Temple's inequality for a linear rotor in an axial field

(a) A linear rotor has H = L² + V with V = −cos θ − cos³θ, in units of its rotational constant. E₀ is its lowest energy with L_z = 1. Enclose E₀ from the mean and variance of H in simple states, with a proved bound on the next level.
(b) As in (a), with V = −2 cos θ − cos³θ.

Bounds are rounded outwards (lower ones down, upper ones up), and energy variances are rounded up. Gaps and percentages come from the rounded numbers as printed.

(a) Writing ψ = f(θ) sin θ e^(iϕ) turns H into −∇² + V on f, where ∇²f = f″ + 3f′ cot θ, with weight sin³θ, and V gains the constant 2. With c = cos θ ∈ [−1, 1] and the constant 2 included, V = −c³ − c + 2.

Let E₁ be the next level in this sector. Without V, level n is n(n + 3). Since
  V = −c³ − c + 2 = (1 − c)[(c + 1/2)² + 7/4] ≥ 0
min–max gives E₁ ≥ 4.

If E₁ ≥ ρ, then (H − E₀)(H − ρ) ≥ 0, so a state of mean energy η < ρ and variance σ² gives Temple's bounds η − σ²/(ρ − η) ≤ E₀ ≤ η. Take ρ = 4.

For f = 1 + 2c/5, (H − 2)f = −2c⁴/5 − c³ − 2c²/5 + 3c/5. Averaging over the normalized measure, ⟨cⁿ⁺²⟩/⟨cⁿ⟩ = (n + 1)/(n + 5) and odd moments vanish, so ⟨c²⟩ = 1/5, ⟨c⁴⟩ = 3/35, ⟨c⁶⟩ = 1/21 and ⟨c⁸⟩ = 1/33. Then
  ‖f‖² = ⟨4c²/25 + 4c/5 + 1⟩ = 4/125 + 1 = 129/125
  (f, (H − 2)f) = ⟨−4c⁵/25 − 4c⁴/5 − 29c³/25 − 4c²/25 + 3c/5⟩ = −12/175 − 4/125 = −88/875
  ‖(H − 2)f‖² = ⟨4c⁸/25 + 4c⁷/5 + 33c⁶/25 + 8c⁵/25 − 26c⁴/25 − 12c³/25 + 9c²/25⟩ = 4/825 + 11/175 − 78/875 + 9/125 = 292/5775
so η = 2 + (−88/875)/(129/125) = 1718/903 and σ² = (292/5775)/(129/125) − (88/903)² < 0.0395. Thus E₀ ≥ 1718/903 − 0.0395/(4 − 1718/903) > 1.8837.

For f = 1 + 3c/8 + c²/16, (H − 2)f = −c⁵/16 − 3c⁴/8 − 17c³/16 + c²/4 + c/2 − 1/8. With ⟨c¹⁰⟩ = 3/143 as well,
  ‖f‖² = ⟨c⁴/256 + 3c³/64 + 17c²/64 + 3c/4 + 1⟩ = 3/8960 + 17/320 + 1 = 9439/8960
  (f, (H − 2)f) = ⟨−c⁷/256 − 3c⁶/64 − 69c⁵/256 − 97c⁴/128 − 15c³/16 + 55c²/128 + 29c/64 − 1/8⟩ = −1/448 − 291/4480 + 11/128 − 1/8 = −17/160
  ‖(H − 2)f‖² = ⟨c¹⁰/256 + 3c⁹/64 + 35c⁸/128 + 49c⁷/64 + 225c⁶/256 − 57c⁵/64 − 29c⁴/32 + 33c³/64 + 3c²/16 − c/8 + 1/64⟩ = 3/36608 + 35/4224 + 75/1792 − 87/1120 + 3/80 + 1/64 = 4933/192192
so η = 2 + (−17/160)/(9439/8960) = 17926/9439 and σ² = (4933/192192)/(9439/8960) − (952/9439)² < 0.0142. Thus E₀ ≥ 17926/9439 − 0.0142/(4 − 17926/9439) > 1.8923.

So 1.8923 ≤ E₀ ≤ 1.8992, a gap of 0.18% of the height above the bottom of the well (3.90). Numerically (uncertified) E₀ ≈ 1.89819. On the same scale the lower bounds 1.8837 and 1.8923 miss it by 0.37% and 0.15%, and the upper bounds 1.9026 and 1.8992 by 0.11% and 0.026%. Weinstein's η − σ, which is first order in σ, gives only E₀ ≥ 1.7799 for the last state.

(b) With c = cos θ ∈ [−1, 1] and the constant 2 included, V = −c³ − 2c + 2.

Without V, level n is n(n + 3). Since
  V + 1 = −c³ − 2c + 3 = (1 − c)[(c + 1/2)² + 11/4] ≥ 0
min–max gives E₁ ≥ 4 − 1 = 3.

Take ρ = 3.

For f = 1 + c/2, (H − 2)f = −c⁴/2 − c³ − c². Averaging over the normalized measure, ⟨cⁿ⁺²⟩/⟨cⁿ⟩ = (n + 1)/(n + 5) and odd moments vanish, so ⟨c²⟩ = 1/5, ⟨c⁴⟩ = 3/35, ⟨c⁶⟩ = 1/21 and ⟨c⁸⟩ = 1/33. Then
  ‖f‖² = ⟨c²/4 + c + 1⟩ = 1/20 + 1 = 21/20
  (f, (H − 2)f) = ⟨−c⁵/4 − c⁴ − 3c³/2 − c²⟩ = −3/35 − 1/5 = −2/7
  ‖(H − 2)f‖² = ⟨c⁸/4 + c⁷ + 2c⁶ + 2c⁵ + c⁴⟩ = 1/132 + 2/21 + 3/35 = 871/4620
so η = 2 + (−2/7)/(21/20) = 254/147 and σ² = (871/4620)/(21/20) − (40/147)² < 0.106. Thus E₀ ≥ 254/147 − 0.106/(3 − 254/147) > 1.6445.

For f = 1 + 3c/5 + c²/5, (H − 2)f = −c⁵/5 − 3c⁴/5 − 7c³/5 + 4c²/5 + 2c/5 − 2/5. With ⟨c¹⁰⟩ = 3/143 as well,
  ‖f‖² = ⟨c⁴/25 + 6c³/25 + 19c²/25 + 6c/5 + 1⟩ = 3/875 + 19/125 + 1 = 1011/875
  (f, (H − 2)f) = ⟨−c⁷/25 − 6c⁶/25 − 21c⁵/25 − 32c⁴/25 − 21c³/25 + 24c²/25 + 4c/25 − 2/5⟩ = −2/175 − 96/875 + 24/125 − 2/5 = −288/875
  ‖(H − 2)f‖² = ⟨c¹⁰/25 + 6c⁹/25 + 23c⁸/25 + 34c⁷/25 + 21c⁶/25 − 64c⁵/25 + 44c³/25 − 12c²/25 − 8c/25 + 4/25⟩ = 3/3575 + 23/825 + 1/25 − 12/125 + 4/25 = 647/4875
so η = 2 + (−288/875)/(1011/875) = 578/337 and σ² = (647/4875)/(1011/875) − (96/337)² < 0.0338. Thus E₀ ≥ 578/337 − 0.0338/(3 − 578/337) > 1.6888.

So 1.6888 ≤ E₀ ≤ 1.7152, a gap of 0.56% of the height above the bottom of the well (4.71). Numerically (uncertified) E₀ ≈ 1.71305. On the same scale the lower bounds 1.6445 and 1.6888 miss it by 1.5% and 0.51%, and the upper bounds 1.7279 and 1.7152 by 0.32% and 0.046%. Weinstein's η − σ, which is first order in σ, gives only E₀ ≥ 1.5312 for the last state.